Delsarte–Yudin bounds for 85 axes on ℝP⁵ with the frame potential (1 − r²)^(7/2)

N = 85 undirected axes in ℝ⁶ act as classical particles. Two at an angle θ have the distance r = sin θ. The energy E sums (1 − r²)^(7/2) over all 3570 pairs, and E₀ is its minimum. Particles may coincide.

Bounds are rounded outwards (lower ones down, upper ones up). Gaps and the slack on the trial come from the printed bounds, and shares of the slack are rounded so that they add up.

With t = cos²θ, a pair has f(t) = t^(7/2). The zonal polynomials of ℝP⁵ are P₁ = (6t − 1)/5, P₂ = (80t² − 48t + 3)/35, P₃ = (112t³ − 120t² + 30t − 1)/21, P₄ = (2304t⁴ − 3584t³ + 1680t² − 240t + 5)/165, P₅ = (5632t⁵ − 11520t⁴ + 8064t³ − 2240t² + 210t − 3)/143, … By the addition theorem, each structure factor S_k = 1 + (2/85) Σ_pairs P_k(t) is a sum of squares. For h = Σ c_k P_k,
E = 3612.5 c₀ − 42.5 h(1) + Σ_pairs (f − h) + 42.5 Σ_(k≥1) c_k S_k,
so E₀ ≥ 3612.5 c₀ − 42.5 h(1) if h ≤ f and c₁, c₂, … ≥ 0. Numerically f = 0.0235 + 0.253 P₁ + 0.443 P₂ + 0.250 P₃ + 0.0323 P₄ − 0.00320 P₅ + 0.000776 P₆ − 0.000265 P₇ + … The negative P₅ term rules out h = f.

Linear programs find h, and interval arithmetic proves h ≤ f. The dual optimum (uncertified) gives a particle w partners at each contact point t, and its first negative S_k shows the least degree worth trying next.
degree | t (w) with w ≥ 0.01 | f(t) | lower bound | next S_k ≤ −0.002 (k ≤ 14) | seconds
1 | 0.157 (84) | 0.002 | 5.4 | S₂ = −5.1 | 0.04
2 | 0 (43.8), 0.328 (40.2) | 0, 0.02 | 34.3 | S₃ = −1.3 | 0.07
3 | 0.043 (56.7), 0.393 (27.3) | 2×10⁻⁵, 0.038 | 44.027 | S₆ = −0.58 | 0.05
6 | 0 (16.4), 0.068 (41.7), 0.399 (25.9) | 0, 8×10⁻⁵, 0.04 | 44.250 | – | 0.05

The best of 165 descents has, numerically, 85 inequivalent sites, with t from 0 to 0.551. Its S_k start 0.00011, 0.00037, 0.0037, 1.8, 1.2, 0.67, 0.98. Its verified energy gives 44.250 ≤ E₀ ≤ 44.802. Random positions average 83.96, so the correlation energy (the amount that the upper bound saves) is 39.16. Relative to the correlation energy, the gap is 101% at degree 1, 27% at 2, 2.0% at 3 and 1.4% at 6.

A short certificate is exactly
h = 0.02231 + 0.2368 P₁ + 0.3966 P₂ + 0.191 P₃ + 0.0095 P₆,
with h ≤ f proved on 13 subintervals. It has h(1) = 0.85621 against f(1) = 1, so E₀ ≥ 44.205. Its slack on the trial is 0.597. From unrounded values, the S_k supply 51.5% of that, including S₃ (5.1%) and S₆ (45.2%). The table shares out the rest, assigning the trial's pairs to the nearest local minimum of f − h.
t | P₁, P₂, P₃, P₆ | f | h | pairs | share of slack
0 | −0.2, 0.086, −0.048, 0.015 | 0 | −5×10⁻⁶ | 1215 | 2.0%
0.063 | −0.124, 0.008, 0.021, −0.015 | 0.00006 | 0.00005 | 1238 | 10.2%
0.399 | 0.279, −0.098, −0.049, −0.026 | 0.04012 | 0.04011 | 1117 | 36.3%

The same h gives E₀ ≥ 0.011155N² − 0.428105N for every N.
N | lower | upper
83 | 41.314 | 41.881
84 | 42.748 | 43.328
85 | 44.205 | 44.802
86 | 45.685 | 46.299
87 | 47.187 | 47.818